Bounds on the charge gap of indole in the Pariser–Parr–Pople model

The molecule is C₈H₇N, with the SMILES c1ccc2[nH]ccc2c1. Its nine heavy atoms, numbered in that order, have one π orbital each, and the 10 bonds are 1–2–…–9, 1–9 and 4–8. The Hamiltonian is H = −t Σ hᵢⱼ + Σ εᵢnᵢ + U Σ nᵢ↑nᵢ↓ + Σ Vᵢⱼ(nᵢ − zᵢ)(nⱼ − zⱼ), where hᵢⱼ = Σσ (c†ᵢσ cⱼσ + h.c.) hops along a bond. Here t = 2.4 eV and U = 11.13 eV. The site energy εᵢ is −10 eV on nitrogen 5, and 0 elsewhere. The core charge zᵢ is 2 on atom 5, and 1 elsewhere. The geometry is idealized as flat, with bonds of 1.4 Å and regular rings. The last sum has each pair of atoms once. At r Å apart, Vᵢⱼ is the Mataga–Nishimoto form U/(1 + Ur/14.4) rounded to 0.01 eV, which at the shortest distances gives 5.35 eV at 1.40 Å, 4.05 eV at 2.265 Å and 3.87 eV at 2.425 Å.

E(N) is the lowest energy of this finite lattice model with N π electrons and any spin. We bound Δ = E(11) + E(9) − 2E(10), the model's ionization energy less its electron affinity.

Bounds are rounded outwards (lower ones down, upper ones up). Differences and percentages come from the printed numbers.

The Hückel levels are −11.1328, −4.8987, −3.3139, −2.2400, −1.5299, 1.9106, 2.5776, 3.4722 and 5.1549 eV, so 10 free electrons close a shell below a gap of 3.4405 eV. Atom by atom, the frontier orbitals are (0.05, 0.39, 0.20, −0.27, −0.08, 0.57, 0.45, −0.28, −0.36) at −1.5299 eV and (0.03, 0.40, −0.35, −0.13, 0.14, −0.55, 0.30, 0.31, −0.43) at 1.9106 eV. The interaction alone is least for occupations such as 111111111, 111202111 and 111212111, with 9, 10 and 11 electrons.

energy | N = 9 | N = 10 | N = 11 | second difference
free electrons | −44.7007 | −46.2306 | −44.3200 | 3.4405
least interaction energy | 0 | 4.91 | 15.61 | 5.79
best determinant found (upper bounds) | −26.917 | −24.525 | −14.678 | 7.455
Lanczos vector (upper bounds) | −28.712 | −26.487 | −16.222 | 8.040

The Lanczos vectors have spins 1/2, 0 and 1/2. To prove Δ > 0, lower bounds on E(9) and E(11) must add up to more than 2×(−26.487) = −52.974 eV. For each N we minimize ⟨H⟩ over moments for which ⟨A†B⟩ is a positive semidefinite matrix and ⟨A†(Σnᵢ − N)⟩ = 0, and verify the dual solution in interval arithmetic. For N = 9 and 11 every multiplet has a member with total Sᶻ = ½, so that is fixed too. Rung 0 draws A and B from 1, cᵢσ, nᵢ, nᵢ↑nᵢ↓, cᵢ↑cᵢ↓ and the spins Sᵢ, and each later rung adds a family, all together with adjoints, spin-rotated images and i ↔ j.

rung | added | most moments | seconds | E(9) ≥ | E(10) ≥ | E(11) ≥ | Δ ≥ | Δ ≤
0 | – | 495 | 0.7 | −38.473 | −36.030 | −23.878 | −9.377 | 27.126
1 | nᵢ↓cᵢ↑ on the 9 atoms | 711 | 1.2 | −32.026 | −29.197 | −19.425 | 1.523 | 13.460
2 | c†ᵢσ cⱼσ′ and cᵢσ cⱼσ′ on the 10 bonds | 2091 | 13 | −30.572 | −27.769 | −17.769 | 4.633 | 10.604
3 | Sᶻᵢcⱼ↑ + S⁻ᵢcⱼ↓ on the 10 bonds | 2907 | 28 | −29.994 | −27.262 | −17.350 | 5.630 | 9.590
4 | nᵢcⱼ↑ on the 10 bonds | 4287 | 74 | −29.725 | −27.042 | −17.061 | 6.188 | 9.150

Rung 1 is the first to prove Δ > 0. By the last, 10 electrons are favoured over both 9 and 11 for every chemical potential between −26.487 + 29.725 = 3.238 and −17.061 + 26.487 = 9.426 eV. From rung 2 on, the interaction provably widens the free gap of 3.4405 eV. The last brackets on the three energies are 1.013, 0.555 and 0.839 eV wide, which makes that on Δ 2.962 eV wide, or 37% of the trial states' |Δ|.

Rung 3 gives these bounds when it is told less about the sector.

rung 3 with | E(9) ≥ | E(10) ≥ | E(11) ≥ | Δ ≥ | Δ ≤
no condition on Sᶻ | −30.215 | −27.262 | −17.578 | 5.181 | 9.590
only ⟨Σnᵢ⟩ = N | −30.215 | −27.262 | −17.578 | 5.181 | 9.590

These are some of the last rung's uncertified moments, with the trial states' in brackets.

moment | N = 9 | N = 10 | N = 11
⟨n₁⟩ | 0.920 (0.944) | 1.024 (1.019) | 1.125 (1.084)
⟨n₂⟩ | 0.914 (0.925) | 1.019 (1.012) | 1.158 (1.170)
⟨n₃⟩ | 0.928 (0.905) | 1.041 (1.035) | 1.186 (1.231)
⟨n₄⟩ | 1.004 (1.048) | 1.057 (1.055) | 1.122 (1.065)
⟨n₅⟩ | 1.461 (1.447) | 1.657 (1.678) | 1.735 (1.734)
⟨n₆⟩ | 0.940 (0.915) | 1.071 (1.073) | 1.226 (1.233)
⟨n₇⟩ | 0.942 (0.907) | 1.075 (1.079) | 1.169 (1.169)
Σ⟨nᵢ↑nᵢ↓⟩ | 1.512 (1.648) | 2.131 (2.218) | 2.747 (2.873)